A spin-6 Bose gas with collision energies 2, 1, 5, 0, 0, 3, 2: bounds for all particle numbers

N bosons of spin f = 6 share one spatial mode, so each has 13 states. With n_F the number of pairs of total spin F = 0, 2, 4, 6, 8, 10, 12,
H = 2 n₀ + n₂ + 5 n₄ + 3 n₁₀ + 2 n₁₂.
Bound the ground-state energy E_N for every N, and the energy per pair e = lim 2E_N/N².

Bounds are rounded outwards (lower ones down, upper ones up), and the certificate's constant and x_F terms down. Gaps and percentages come from the printed numbers, and pair fractions are rounded to sum to 1.

The energy per pair is linear in the fractions x_F of pairs with each F, and any condensate bounds it from above. In one Zeeman state the x_F are squared Clebsch–Gordan coefficients, and the energies are about 2 for |6⟩, 2.478 for |5⟩, 1.575 for |4⟩, 1.319 for |3⟩, 2.207 for |2⟩, 1.865 for |1⟩ and 1.895 for |0⟩. The lowest has x = (0, 0, 0, 84/323, 24/133, 1485/7429, 1100/3059). Among all superpositions of two Zeeman states, the following have the two lowest interior minima. The state √p |5⟩ + √(1 − p) |−4⟩ has at most (57/23) p² + (4818/3059) (1 − p)² + 1.17402 p(1 − p), which is at most 1.236 at p = 0.343. The state √p |6⟩ + √(1 − p) |−1⟩ has at most 2 p² + 1.8647 (1 − p)² + (8074/7429) p(1 − p), which is at most 1.237 at p = 0.476. Varying all 13 amplitudes gives e ≤ 1.213, with x ≈ (0, 0.144, 0.002, 0.126, 0.307, 0.217, 0.204).

For k = 1, …, 12, the rank-k multipole's square, N + 2 Σ R_k(F) n_F with the 6j symbol R_k(F) = 13{6 6 F; 6 6 k}, isn't negative. So G_k = Σ R_k(F) x_F ≥ −1/(N − 1), which tends to 0. Minimizing over the x_F under such conditions bounds e from below. Start from e ≥ 0 at x₆ = 1, and each time impose the violated one that gains most. Only the closest runners-up are named, and bounds come from the unrounded minima.
1. G₅ = (−5236 x₀ − 578 x₂ + 2320 x₄ − 903 x₆ − 930 x₈ + 1749 x₁₀ + 484 x₁₂)/5236 is −0.172 there. Imposing G₅ ≥ 0 gives e ≥ 1.021, at x₆ = 583/884 and x₁₀ = 301/884. In its place, G₁ (which was −0.50) would give 0.285, G₂ (which was −0.14) would give 0.147 and G₄ (which was −0.27) would give no gain.
2. G₂ = (770 x₀ + 609 x₂ + 280 x₄ − 105 x₆ − 370 x₈ − 275 x₁₀ + 484 x₁₂)/770 is −11/52 there. Imposing G₂ ≥ 0 gives e ≥ 1.125, at x₆ = 176/323, x₁₀ = 84/391 and x₁₂ = 105/437. In its place, G₁ (which was −0.22) would give 1.040, G₄ (which was −0.19) would give 1.030 and G₈ (which was −0.18) would give 1.029.
3. G₈ = (49742 x₀ − 23902 x₂ + 17461 x₄ − 16485 x₆ + 18657 x₈ + 6193 x₁₀ + 121 x₁₂)/49742 is −0.153 there. Imposing G₈ ≥ 0 gives e ≥ 1.166, at x₆ ≈ 0.299, x₈ ≈ 0.205, x₁₀ ≈ 0.175 and x₁₂ ≈ 0.321. In its place, G₄ (which was −0.10) would give 1.152.
All 12 now hold. As Σ x_F = 1,
2 x₀ + x₂ + 5 x₄ + 3 x₁₀ + 2 x₁₂ ≥ 1.1654 + 5.88 G₅ + 0.461 G₂ + 0.267 G₈ + 5.9866 x₀ + 0.2473 x₂ + 0.9678 x₄,
so for every N, 1.1654 N(N − 1) − 6.608 N ≤ 2E_N ≤ 1.213 N(N − 1). This certificate is rounded. The unrounded one, which isn't printed, proves the stronger 1.166.

Unrounded, the best condensate has, for k ≤ 8, G₁ ≈ 0, G₂ ≈ 0, G₃ ≈ 0.016, G₄ ≈ 0.16, G₅ ≈ 0, G₆ ≈ 0.020, G₇ ≈ 0.13, G₈ ≈ 0.033. With its energy rounded up to 1.213, the excess of 0.0476 over 1.1654 comes from the certificate's terms (multiplier times value in the unrounded state), led by 0.2473·0.144 for x₂ (75%), 0.267·0.0325 for G₈ (18%) and 0.9678·0.00176 for x₄ (4%). The other 3% is rounding.

Any q of the bosons have at least the q-particle ground energy, so that energy per pair also bounds e. It can be taken for the plain H, or after subtracting the best multiples of the G_k.
q | levels | e ≥, plain | e ≥, with G_k | gap | time
2 | 7 | 0.000 | 1.166 | 7.8% | 1 ms
3 | 25 | 0.000 | 1.166 | 7.8% | 0.1 s
4 | 86 | 0.390 | 1.166 | 7.8% | 0.4 s
6 | 676 | 0.764 | 1.166 | 7.8% | 4 s
Gaps are shares of 165/91 − 1.213, the gain over the mean pair energy. So 1.166 ≤ e ≤ 1.213, with the lower bound from the unrounded certificate. With the energy capped at that upper bound, the linear program proves that the optimal condensate has x₀ ≤ 0.008 and a spin per boson, √(42 G₁), of at most 3.50.

At finite N, the bounds on E_N are:
N | ≥ (same certificate) | ≥ (linear program at this N) | ≤ (diagonalization) | ≤ (condensate)
4 | −6.3 | 0.0 | 2.4 | 7.3
5 | −4.9 | 1.2 | 7.2 | 12.2
6 | −2.4 | 3.2 | 11.5 | 18.2
8 | 6.1 | 9.1 | 25.1 | 34.0
9 | 12.2 | 13.2 | 34.3 | 43.7